Enclosing the natural occupation numbers of β-alanine

β-Alanine, C₃H₇NO₂, has the SMILES NCCC(=O)O, whose order numbers its heavy atoms. The conformer taken has these (x, y, z) in Å: N1 (0.10, 0.14, 2.19), C2 (0.04, −0.53, 0.89), C3 (0.03, 0.51, −0.22), C4 (0.06, −0.10, −1.60), O5 (0.09, −1.29, −1.86), O6 (0.04, 0.85, −2.57), H on N1 (−0.79, 0.60, 2.38), H on N1 (0.21, −0.55, 2.93), H on C2 (−0.82, −1.21, 0.76), H on C2 (0.94, −1.15, 0.79), H on C3 (0.89, 1.18, −0.12), H on C3 (−0.85, 1.16, −0.15), H on O6 (0.06, 0.37, −3.42). Ĥ is the Coulomb Hamiltonian of 8 electrons (40 more are frozen) in 8 orbitals: 21a² 22a² 23a² 24a² of Hartree–Fock (RHF) in cc-pVDZ, and the span of their 4 most occupied MP2 natural virtuals. Its rounded integrals define a finite-basis problem, not the continuum one. Energies are in mEh, with totals counted from E(RHF) = −321.897 Eh. The Fock levels are 21a −498 (44% on H), 22a −475 (57% on O5), 23a −448 (70% on O5), 24a −397 (76% on N1), 25a 398 (59% on C4), 26a 638 (48% on H), 27a 870 and 28a 964. Percentages are uncertified weights of orbitals on atoms (all H together) and, below, of vectors in excitations i → a of the RHF determinant (only the largest are listed).

ψ is the lowest of 1764 ¹A states (in C₁), and n₁ ≥ … ≥ n₈ are the eigenvalues of its spin-summed one-electron density matrix. Given sharp floors L under its energy and β under the next level, bound them from the energies E and occupations of trial states φ: configuration interaction truncated by excitation rank. Bounds are rounded outwards. Widths are taken from the printed bounds; other table entries, intermediate steps and diagnostics use unrounded values.

As an exception, sums of occupations come from their rounded bounds. The margin (±) from Weyl's inequality is rounded up.

The second ¹A level (97% 23a → 25a), rounded down, is β = 383. A verified Cholesky factorization of Ĥ − β plus a rank-one term proves that only ψ lies below it (this step needs the whole matrix, and is not timed below). A converged Temple bound gives L ≈ −49.017. By Eckart, the angle between φ and ψ has sin²θ ≤ (E − L)/(β − L). Half of any orbital's occupation is a probability, sin²α, and no measurement separates two states by more than their angle, so α moves by at most θ. By min–max this holds for each n_k.

CISD lies 0.91531 above L, so θ ≤ arcsin √(0.91531/432.017) ≈ 0.04605. Its n₅ = 0.0285 has α = 0.1197, so ψ's lies between 2 sin²(0.1197 − θ) and 2 sin²(0.1197 + θ), in [0.010, 0.055]. Its n₄ = 1.9718 has α = 1.4517, so ψ's lies between 2 sin²(1.4517 − θ) and 2 sin²(1.4517 + θ), in [1.945, 1.990]. Weyl's inequality with the trace distance gives only n₅ = 0.0285 ± 0.0921, which does not even prove it positive. The last column divides by the uncertified true n₅ = 0.0300.
φ | dimension | ms to find φ | E − L | θ ≤ | true θ (uncertified) | n₄ of φ | of ψ | n₅ of φ | of ψ | width/n₅
RHF | 1 | <0.1 | 49.0 | 0.344 | 0.17 | 2 | [1.773, 2] | 0 | [0, 0.227] | 7.6
CISD | 153 | 1 | 0.915 | 0.0461 | 0.017 | 1.9718 | [1.945, 1.990] | 0.0285 | [0.010, 0.055] | 1.5
CISDT | 569 | 17 | 0.898 | 0.0457 | 0.017 | 1.9717 | [1.946, 1.990] | 0.0286 | [0.011, 0.055] | 1.5
CISDTQ | 1195 | 150 | 0.00517 | 0.00347 | 0.0010 | 1.9703 | [1.9686, 1.9720] | 0.0300 | [0.0283, 0.0318] | 0.12
CISDTQ5 | 1611 | 590 | 0.00492 | 0.00338 | 0.0010 | 1.9703 | [1.9686, 1.9720] | 0.0300 | [0.0284, 0.0317] | 0.11

With CISDTQ5's θ ≤ 0.00338:
occupation | φ's natural orbital | in φ | α | in ψ
n₁ | 99% 21a | 1.9957 | 1.5243 | [1.9950, 1.9963]
n₂ | 97% 24a | 1.9927 | 1.5103 | [1.9918, 1.9935]
n₃ | 98% 23a | 1.9853 | 1.4850 | [1.9841, 1.9865]
n₄ | 100% 22a | 1.9703 | 1.4486 | [1.9686, 1.9720]
n₅ | 99% 25a | 0.0300 | 0.1228 | [0.0284, 0.0317]
n₆ | 95% 27a | 0.0144 | 0.0849 | [0.0132, 0.0156]
n₇ | 95% 28a | 0.0073 | 0.0605 | [0.0065, 0.0082]
n₈ | 93% 26a | 0.0043 | 0.0463 | [0.0036, 0.0050]

The weak occupations, from n₅ on, add up to [0.0517, 0.0605], while 8 less the others gives [0.0517, 0.0605]. Between 0.02 and 1.98, a common rule for choosing active orbitals, lie n₄ to n₅, and provably no others. Lowering L by 0.1 would widen n₅ to [0.022, 0.039], by 1 to [0.011, 0.058] and by 10 to [0, 0.147].

Varying C4–O6 (moving its two sides rigidly), with new orbitals, CISDTQ5 gives:
C4–O6 | E − L | β − L | θ ≤ | n₄ of φ | of ψ | n₅ of φ | of ψ
1.20 Å | 0.00558 | 482 | 0.00341 | 1.9686 (22a) | [1.9668, 1.9703] | 0.0317 (25a) | [0.0300, 0.0335]
1.36 Å | 0.00492 | 432 | 0.00338 | 1.9703 (22a) | [1.9686, 1.9720] | 0.0300 (25a) | [0.0284, 0.0317]
1.60 Å | 0.00217 | 402 | 0.00233 | 1.9772 (22a) | [1.9761, 1.9782] | 0.0211 (25a) | [0.0202, 0.0222]
1.80 Å | 0.00399 | 383 | 0.00323 | 1.9650 (23a) | [1.9632, 1.9667] | 0.0355 (26a) | [0.0338, 0.0373]
2.20 Å | 0.0116 | 162 | 0.00847 | 1.8819 (24a) | [1.873, 1.890] | 0.1185 (25a) | [0.110, 0.127]

So n₅ is lower at 1.60 Å than at any other value shown.